Exactly solvable pieces for the spin-1/2 Heisenberg model on the triangle-decorated triakis triangular lattice, J = (1, 1, 1/4, 1, 1/2)

Spins 1/2 sit on the infinite triakis triangular lattice with an extra site joined to both ends of every bond. Its 2D cell has twelve sites (A, B1, B2, C1 to C3, D1 to D6), and A(1,0) is A shifted by (1,0) cells. Each cell's 27 bonds form five symmetry classes:
class 1, J₁ = 1: A–A(1,0), A–A(0,1), A–A(1,−1) (original bonds, making a connected net)
class 2, J₂ = 1: A–C1, A–C1(1,0), A–C2, A–C2(0,−1), A–C3, A–C3(1,−1) (making a connected net)
class 3, J₃ = 1/4: A–B1, A–B1(−1,0), A–B1(0,−1), A–B2, A–B2(1,0), A–B2(0,1) (original bonds, making a connected net)
class 4, J₄ = 1: A–D1, A–D2, A–D3(−1,0), A–D4, A–D5(1,0), A–D6 (making six-arm stars)
class 5, J₅ = 1/2: B1–D2, B1–D3, B1–D4(0,1), B2–D1, B2–D5, B2–D6(0,−1) (making three-arm stars)
H = Σ J Sᵢ·Sⱼ counts each bond once, with ħ = 1. Bound the ground-state energy per site, e.

Decimal bounds are rounded outwards (lower ones down, upper ones up). Gaps and percentages come from the printed numbers.

Let cₖ be the mean of ⟨S·S⟩ over class k. The classes have 1/4, 1/2, 1/2, 1/2 and 1/2 bonds per site, so e = (1/4)c₁ + (1/2)c₂ + (1/8)c₃ + (1/2)c₄ + (1/4)c₅. An operator inequality on a small piece, averaged over its symmetry copies, constrains c₁, c₂, c₃, c₄ and c₅ in any state. Minimizing e under such constraints gives a lower bound. A piece's sites are numbered as listed, and a sum of spins shares its letter with its quantum number.

Single bonds allow −3/4 ≤ c₁, c₂, c₃, c₄, c₅ ≤ 1/4, so e ≥ −39/32, with the optimum c = (−3/4, −3/4, −3/4, −3/4, −3/4).

Stars.
(a) On the four-arm star {B1, A, D2, D3, D4(0,1)}, K = S₂+S₃+S₄+S₅ and T = S₁+K give S₁·K = (1/2)T(T+1) − (1/2)K(K+1) − 3/8, with minimum −3/2 at (K, T) = (2, 3/2) (next −1 at (1, 1/2), then 0 at (0, 1/2)). Its bonds 1–2 (class 3) and 1–3, 1–4, 1–5 (class 5) give c₃ + 3c₅ ≥ −3/2, which the last optimum's −3 violates.
(b) On the six-arm star {B1, A, D2, D3, A(1,0), A(0,1), D4(0,1)}, K = S₂+…+S₇ and T = S₁+K give S₁·K = (1/2)T(T+1) − (1/2)K(K+1) − 3/8, with minimum −2 at (K, T) = (3, 5/2) (next −3/2 at (2, 3/2), then −1 at (1, 1/2)). Its bonds 1–2, 1–5, 1–6 (class 3) and 1–3, 1–4, 1–7 (class 5) give 3c₃ + 3c₅ ≥ −2, which the last optimum's −9/2 violates.
(c) On the twelve-arm star {A, C1, C2, C3, D1, D2, D4, D6, C1(1,0), C2(0,−1), D3(−1,0), D5(1,0), C3(1,−1)}, K = S₂+…+S₁₃ and T = S₁+K give S₁·K = (1/2)T(T+1) − (1/2)K(K+1) − 3/8, with minimum −7/2 at (K, T) = (6, 11/2) (next −3 at (5, 9/2), then −5/2 at (4, 7/2)). Its six class-2 and six class-4 bonds give 6c₂ + 6c₄ ≥ −7/2, which the last optimum's −9 violates.
(d) On the 18-arm star {A, C1, C2, C3, D1, D2, D4, D6, A(1,0), A(−1,0), A(0,1), A(0,−1), C1(1,0), C2(0,−1), D3(−1,0), D5(1,0), A(1,−1), A(−1,1), C3(1,−1)}, K = S₂+…+S₁₉ and T = S₁+K give S₁·K = (1/2)T(T+1) − (1/2)K(K+1) − 3/8, with minimum −5 at (K, T) = (9, 17/2) (next −9/2 at (8, 15/2), then −4 at (7, 13/2)). Its six class-1, six class-2 and six class-4 bonds give 6c₁ + 6c₂ + 6c₄ ≥ −5, which the last optimum's −27/2 violates.
By (a), (b), (c) and (d), e = (1/16)(c₃ + 3c₅) + (1/48)(3c₃ + 3c₅) + (1/24)(6c₂ + 6c₄) + (1/24)(6c₁ + 6c₂ + 6c₄) ≥ −3/32 − 1/24 − 7/48 − 5/24 = −47/96, now at c = (−1/4, −1/4, −1/4, −1/3, −5/12).

Simplices.
(e) On the triangle {A, C1, A(−1,0)}, T = S₁+S₂+S₃ gives S₁·S₂ + S₁·S₃ + S₂·S₃ = (1/2)T(T+1) − 9/8, with minimum −3/4 at T = 1/2 (next 3/4 at 3/2). Its bonds 1–3 (class 1) and 1–2, 2–3 (class 2) give c₁ + 2c₂ ≥ −3/4, which the last optimum's −3/4 just meets.
(f) The triangle {A, B1, D2} has the levels of (e). Its bonds 1–2 (class 3), 1–3 (class 4) and 2–3 (class 5) give c₃ + c₄ + c₅ ≥ −3/4, which the last optimum's −1 violates.
The new optimum also rests on a piece of an earlier kind.
(g) On the three-arm star {B1, D2, D3, D4(0,1)}, K = S₂+S₃+S₄ and T = S₁+K give S₁·K = (1/2)T(T+1) − (1/2)K(K+1) − 3/8, with minimum −5/4 at (K, T) = (3/2, 1) (next −3/4 at (1/2, 0), then 1/4 at (1/2, 1)). Its three bonds of class 5 give 3c₅ ≥ −5/4, which the last optimum's −5/4 just meets.
By (g), (c), (d), (e) and (f), e = (1/24)(3c₅) + (1/32)(6c₂ + 6c₄) + (1/32)(6c₁ + 6c₂ + 6c₄) + (1/16)(c₁ + 2c₂) + (1/8)(c₃ + c₄ + c₅) ≥ −5/96 − 7/64 − 5/32 − 3/64 − 3/32 = −11/24, now at c = (−1/4, −1/4, 0, −1/3, −5/12).

Complete multipartite pieces gain nothing, as c = (−1/4, −1/4, 0, −1/3, −5/12) still satisfies all 15 inequalities kept for these pieces, which aren't listed here.

Pieces with weighted inner bonds.
(h) On the 5-site piece {B1, D3, D4(0,1), A, D2}, K = S₄+S₅, L = S₂+S₃+K and T = S₁+L give 2S₁·L + S₄·S₅ = T(T+1) − L(L+1) + (1/2)K(K+1) − 3/2, with minimum −11/4 at (K, L, T) = (0, 1, 1/2) and (1, 2, 3/2) (next −7/4 at (1, 1, 1/2)). Its bonds 1–4 (class 3), 4–5 (class 4) and 1–2, 1–3, 1–5 (class 5), counted with their weights, give 2c₃ + c₄ + 6c₅ ≥ −11/4, which the last optimum's −17/6 violates.
(i) On the 5-site piece {A, A(1,0), A(0,1), C1(1,0), A(1,−1)}, K = S₁+S₂, L = S₃+S₄+S₅ and T = K+L give 2K·L + 5S₁·S₂ = T(T+1) − L(L+1) + (3/2)K(K+1) − 15/4, with minimum −15/4 at (K, L, T) = (0, 1/2, 1/2), (0, 3/2, 3/2) and (1, 3/2, 1/2) (next −3/4 at (1, 1/2, 1/2) and (1, 3/2, 3/2)). Its bonds 1–2, 1–3, 1–5, 2–3, 2–5 (class 1) and 1–4, 2–4 (class 2), counted with their weights, give 13c₁ + 4c₂ ≥ −15/4, which the last optimum's −17/4 violates.
(j) On the three-triangle windmill {B1, A, D2, D3, A(1,0), A(0,1), D4(0,1)}, K = S₂+S₃, L = S₄+S₅, M = S₆+S₇, N = K+L+M and T = S₁+N give 2S₁·N + S₆·S₇ + S₄·S₅ + S₂·S₃ = T(T+1) − N(N+1) + (1/2)M(M+1) + (1/2)L(L+1) + (1/2)K(K+1) − 3, with minimum −13/4 at (K, L, M, N, T) = (0, 0, 1, 1, 1/2), (0, 1, 1, 2, 3/2) and (1, 1, 1, 3, 5/2) (next −9/4), up to swapping like groups of sites. Its bonds 1–2, 1–5, 1–6 (class 3), 2–3, 4–5, 6–7 (class 4) and 1–3, 1–4, 1–7 (class 5), counted with their weights, give 6c₃ + 3c₄ + 6c₅ ≥ −13/4, which the last optimum's −7/2 violates.
The new optimum also rests on a piece of an earlier kind.
(k) The six-arm star {A, D1, D2, D4, D6, D3(−1,0), D5(1,0)} has the levels of (b). Its six bonds of class 4 give 6c₄ ≥ −2, which the last optimum's −2 just meets.
By (k), (c), (h), (i) and (j), e = (1/416)(6c₄) + (11/156)(6c₂ + 6c₄) + (1/32)(2c₃ + c₄ + 6c₅) + (1/52)(13c₁ + 4c₂) + (1/96)(6c₃ + 3c₄ + 6c₅) ≥ −1/208 − 77/312 − 11/128 − 15/208 − 13/384 = −369/832, now at c = (−11/52, −1/4, 1/24, −1/3, −5/12).

Trial states give upper bounds.
Point the spins in a plane, with A at 0°, B1 at 0°, B2 at 0°, C1 at 210°, C2 at 210°, C3 at 240°, D1 at 180°, D2 at 180°, D3 at 135°, D4 at 165°, D5 at 225°, D6 at 195°, and turn them by 300° and 60° per cell along the two axes. Then c₁ = (1/6)cos 60° + (1/12)cos 120°, c₂ = (1/12)cos 120° + (1/6)cos 150°, c₃ = (1/12)cos 0° + (1/6)cos 60°, c₄ = (1/6)cos 165° + (1/12)cos 180° and c₅ = (1/6)cos 135° + (1/12)cos 180°, so e ≤ −0.2342.
Put C1, C2, C3, D1, D2, D3, D4, D5 and D6 down and A, B1 and B2 up in every cell. Then 0 of 3, 6 of 6, 0 of 6, 6 of 6 and 6 of 6 bonds are antiparallel, so c = (1/4, −1/4, 1/4, −1/4, −1/4) and e ≤ −7/32 = −0.21875.
On each antiparallel bond, with i up and j down, now apply exp(−2iθ SˣᵢSʸⱼ), and write s = sin θ, u = cos θ. These gates commute, and a partner of spin S shortens a site's mean spin by u^(2S). Summing 2S over a site's partners gives m = 12 (A), 3 (B1, B2) and 2 (C1, C2, C3, D1, D2, D3, D4, D5, D6). With g = uᵐ⁻¹, a gated bond's ⟨S·S⟩ is multiplied by gᵢgⱼ + s(gᵢ + gⱼ), and any other's by u^(2S) for each partner that its ends don't share:
  c₁ = (1/4)u²²
  c₂ = −(1/4)u¹² − (1/4)su − (1/4)su¹¹
  c₃ = (1/4)u¹³
  c₄ = −(1/4)u¹² − (1/4)su − (1/4)su¹¹
  c₅ = −(1/4)u³ − (1/4)su − (1/4)su²
At s = 0.27, c ≈ (0.10873, −0.26825, 0.15285, −0.26825, −0.35074) and e ≤ −0.3096.

Each row keeps the pieces above it, except in the last column. Gaps run from the exact fractions above to the −0.3096 of the gated state, relative to its magnitude.
pieces added | inequalities kept for these pieces (the strongest for each left side) | e ≥ | gap | e ≥ from these and single bonds
single bonds | 10 | −1.2188 | 294% | −1.2188
stars | 22 | −0.4896 | 58% | −0.4896
simplices | 5 | −0.4584 | 48% | −0.5938
complete multipartite pieces | 15 | −0.4584 | 48% | −1.0313
pieces with weighted inner bonds | 106 | −0.4436 | 43% | −0.7709
The last column also rests on:
  c₁ + c₃ + c₄ + c₅ ≥ −2, from equal weights on the square {A, B1, D2, A(1,0)} (opposite corners first)
  2c₁ + 2c₂ ≥ −2, from equal weights on the square {A, A(1,0), A(0,1), C1(1,0)} (opposite corners first)
  4c₁ + 2c₂ ≥ −3/2, from weights 2 (3–4) and 1 (1–3, 1–4, 2–3, 2–4) on the braced square {A(0,1), C1(1,0), A, A(1,0)}
  3c₁ − 9c₃ ≥ −3/2, from weights 1 (2–3, 2–4, 3–4) and −3 (1–2, 1–3, 1–4) on the tetrahedron {B1, A, A(1,0), A(0,1)}
  2c₃ + 2c₄ + 2c₅ ≥ −3/2, from weights 1 (1–2, 1–3, 1–4, 1–5, 2–3, 4–5) on the bow tie {B1, A, D2, D3, A(1,0)}
  for simplices, e = (1/8)(−c₃) + (1/4)c₄ + (1/4)(c₁ + 2c₂) + (1/4)(c₃ + c₄ + c₅) ≥ −1/32 − 3/16 − 3/16 − 3/16 = −19/32
  for complete multipartite pieces, e = (3/8)c₂ + (3/8)c₄ + (1/8)c₅ + (1/8)(c₁ + c₃ + c₄ + c₅) + (1/16)(2c₁ + 2c₂) ≥ −9/32 − 9/32 − 3/32 − 1/4 − 1/8 = −33/32
  for pieces with weighted inner bonds, e = (19/48)c₂ + (1/4)c₄ + (5/96)(4c₁ + 2c₂) + (1/72)(3c₁ − 9c₃) + (1/8)(2c₃ + 2c₄ + 2c₅) ≥ −19/64 − 3/16 − 5/64 − 1/48 − 3/16 = −37/48
Of the inequalities kept in all rows together, 132 aren't printed above, as no bound in the table needs them.

So −0.4436 ≤ e ≤ −0.3096. The gated state leaves slack 0.3905 in (k), 0.2810 in (c), 0.6830 in (h), 4.0905 in (i) and 1.2579 in (j). Multiplied by 1/416, 11/156, 1/32, 1/52 and 1/96, that is 1%, 15%, 16%, 59% and 10% of the gap of 0.1340 (101% in all, owing to rounding). With e ≤ −0.3096, single bonds and the lettered inequalities force c₁ ≥ −0.309; −0.500 ≤ c₂ ≤ 0.067; c₃ ≥ −0.694; −0.334 ≤ c₄ ≤ −0.005; c₅ ≥ −0.417.

Varying J₄ alone also uses:
  6c₂ ≥ −2, from equal weights on the six-arm star {A, C1, C2, C3, C1(1,0), C2(0,−1), C3(1,−1)}
  3c₁ + 9c₃ + 9c₅ ≥ −21/4, from weights 3 (1–2, 1–3, 1–4, 1–5, 1–6, 1–7) and 1 (5–6, 5–7, 6–7) on the 7-site piece {B1, D2, D3, D4(0,1), A, A(1,0), A(0,1)}
The bound is then a broken line:
J₄ | optimal c | e ≥
0 to 1/8 | (−1/12, −1/3, −5/36, 1/36, −5/12) | −89/288 + (1/72)J₄
1/8 to 101/104 | (−9/44, −3/11, 1/33, −41/132, −5/12) | −19/66 − (41/264)J₄
101/104 to 2 | (−11/52, −1/4, 1/24, −1/3, −5/12) | −691/2496 − (1/6)J₄